Bose–Hubbard model on the tetragonal lattice at fixed chemical potential: moment bootstrap

Each site of the infinite tetragonal lattice (square layers directly above one another) holds any number of bosons, n = b†b. A site has 4 in-plane bonds and 2 interlayer bonds.
H = −Σ_in-plane (b_i†b_j + h.c.) − ½ Σ_interlayer (b_i†b_j + h.c.) + 15 Σ n_i(n_i − 1) − Σ n_i.
Bound e, the lowest energy per site over all particle numbers.

Bounds and proved ranges are rounded outwards (lower ends down, upper ends up). Gaps come from the rounded bounds.

For a first lower bound, dropping (b_i − b_j)†(b_i − b_j) ≥ 0 from every bond leaves 15n(n − 1) − 6n on each site. For n = 0, 1, 2, … this convex function starts 0, −6, 18, 72, so e ≥ −6.

Trial states give the upper bounds −2.085 from a mean-field product with ⟨n⟩ = 0.64 and |⟨b⟩| = 0.60; −2.126 from a product of clusters of 4 sites.

The bootstrap works with the moments of a large periodic lattice's ground state, which stays a ground state when averaged over the space group, complex conjugation and the global phase. Let 1 be a neighbour of site 0 across an in-plane bond and 2 be a neighbour across an interlayer bond, and average over the choices. Then
e = −⟨n⟩ + 15⟨b†²b²⟩ − 4⟨b₀†b₁⟩ − ⟨b₀†b₂⟩.
Minimizing this under constraints that the ground state obeys gives a lower bound. For any operators O, the matrix ⟨O†O′⟩ is positive (positivity), and ⟨[H, O]⟩ = 0 (stationarity). As no O can lower the energy, the matrix G(O, O′) = ½⟨O†[H, O′] + O′†[H, O]⟩ is positive too (stability). For example,
G(b, b) = ⟨n⟩ − 30⟨b†²b²⟩ + 4⟨b₀†b₁⟩ + ⟨b₀†b₂⟩
G(b†, b†) = −1 + 59⟨n⟩ + 30⟨b†²b²⟩ − 4⟨b₀†b₁⟩ − ⟨b₀†b₂⟩
G(n, n) = 4⟨b₀†b₁⟩ + ⟨b₀†b₂⟩
G(b², b²) = −28⟨b†²b²⟩ − 60⟨b†³b³⟩ + 8⟨b₀†²b₀b₁⟩ + 2⟨b₀†²b₀b₂⟩
G(b†b², b†b²) = −29⟨b†²b²⟩ − 89⟨b†³b³⟩ − 30⟨b†⁴b⁴⟩ + 8⟨b₀†²b₀b₁⟩ + 2⟨b₀†²b₀b₂⟩ + 4⟨b₀†³b₀²b₁⟩ + ⟨b₀†³b₀²b₂⟩
G(b†², b†²) = 56 + 472⟨n⟩ + 388⟨b†²b²⟩ + 60⟨b†³b³⟩ − 16⟨b₀†b₁⟩ − 4⟨b₀†b₂⟩ − 8⟨b₀†²b₀b₁⟩ − 2⟨b₀†²b₀b₂⟩
G(b, b†b²) = −29⟨b†²b²⟩ − 30⟨b†³b³⟩ + 4⟨b₀†²b₀b₁⟩ + ⟨b₀†²b₀b₂⟩

The first rung is positivity for the operators 1, b₀², b₀³, and b, b† and n on site 0 and its 6 neighbours. Later rungs add stationarity and stability, which grow with the moments in use, and these groups of operators with their adjoints (not counting any that the first rung has):
hops (12 operators): b_i†b_j, n_j on bonds at site 0
far (36 operators): b within two steps
cubics (62 operators): b_i, n_i b_i, n_i b_j, b_i†b_j² on the hops' bonds
pairs (25 operators): b_i², b_i b_j there
quartics (37 operators): b_i†²b_i², b_i†²b_i b_j, n_i n_j there
integers: ⟨O†(n₀ − m)(n₀ − m − 1)O′⟩ is positive, for m = 0…3 and O of degree 2 or less
Each dual certificate is checked in interval arithmetic. Its residual is controlled by a priori bounds ⟨b†ᵏbᵏ⟩ ≤ 1.2, 0.25, 0.098, 0.040, … for k = 1, 2, …, which follow from G(bᵏ, bᵏ) ≥ 0.

Each row keeps the earlier constraints. Where there was a choice, the first column shows the gap that each candidate would leave, and the best was taken. Gaps to −2.126 are relative to the size of the best trial state's hopping energy, which is 1.82.
gap if added | added | moments | largest matrix | e ≥ | gap | seconds (other candidates excluded)
– | first rung | 15 | 8 | −6.001 | 213% | 0.02
– | stationarity and stability | 27 | 8 | −6.001 | 213% | 0.02
hops 88%, far 213%, cubics 23%, pairs 213%, quartics 213%, integers 212%* | cubics | 121 | 38 | −2.547 | 23% | 0.07
hops 23%, far 21%, pairs 22%, quartics 23%, integers 21% | integers | 186 | 38 | −2.502 | 21% | 0.2
hops 20%, far 17%, pairs 21%, quartics 20% | far | 280 | 56 | −2.430 | 17% | 0.7
hops 17%, pairs 16%, quartics 16% | pairs | 345 | 56 | −2.422 | 16% | 2
hops 16%, quartics 15% | quartics | 402 | 56 | −2.408 | 15% | 1
– | hops | 1251 | 57 | −2.350 | 12% | 6
The last rung has 112 stationarity equations. Its gap is 53% without stability, 17% without cubics, 16% without quartics, 15% without hops, 15% without far, 13% without integers and still 12% without stationarity or without pairs. An asterisk means that the solver stalled short of the optimum, and the entry is the best that was certified with those constraints or some of them.

Some optimal moments of the first and last rungs follow. They are uncertified, and quantities at an optimum use their unrounded values. Extremizing a moment on the last rung, with the energy held below the best trial state's, proves a range for it. A dash marks a first-rung moment that isn't in e, or a range that wasn't calculated.
moment | first rung | last rung | proved range
⟨n⟩ | 1.00 | 0.67 | 0.56 to 0.83
⟨b†²b²⟩ | 0.000 | 0.025 | 0.013 to 0.032
⟨b₀†b₁⟩ | 1.000 | 0.416 | 0.323 to 0.424
⟨b₀†b₂⟩ | 1.000 | 0.382 | –
⟨n₀n₁⟩ | – | 0.403 | –
⟨b†³b³⟩ | – | 0.0004 | –
At the last optimum, G(b, b†b²)² ≤ G(b, b) G(b†b², b†b²) reads 0.307² ≤ 1.98 × 0.100. The density is strictly between 0 and 1, which excludes a Mott insulator of integer filling. In all, −2.350 ≤ e ≤ −2.126. Fitted to the last rung's moments, the operator A ≈ b₀ + 4.33n₀b₀ − 0.34 Σ_in-plane b_j − 0.19 Σ_interlayer b_j + 0.052n₀ Σ_in-plane b_j + 0.036n₀ Σ_interlayer b_j − 0.13 Σ_in-plane n_j b_j − 0.21 Σ_interlayer n_j b_j has ⟨A†A⟩ = 0.0026 before rounding, against 0.67 for its first term alone, so its square is a nearly tight constraint.

With stationarity, stability, cubics, integers and far added, at other chemical potentials:
coefficient of Σ n | e ≥ | trial state's e | ⟨n⟩
−17/2 | −8.97 | −8.78 | 0.919 to 1.018
−16 | −16.48 | −16.28 | 0.988 to 1.083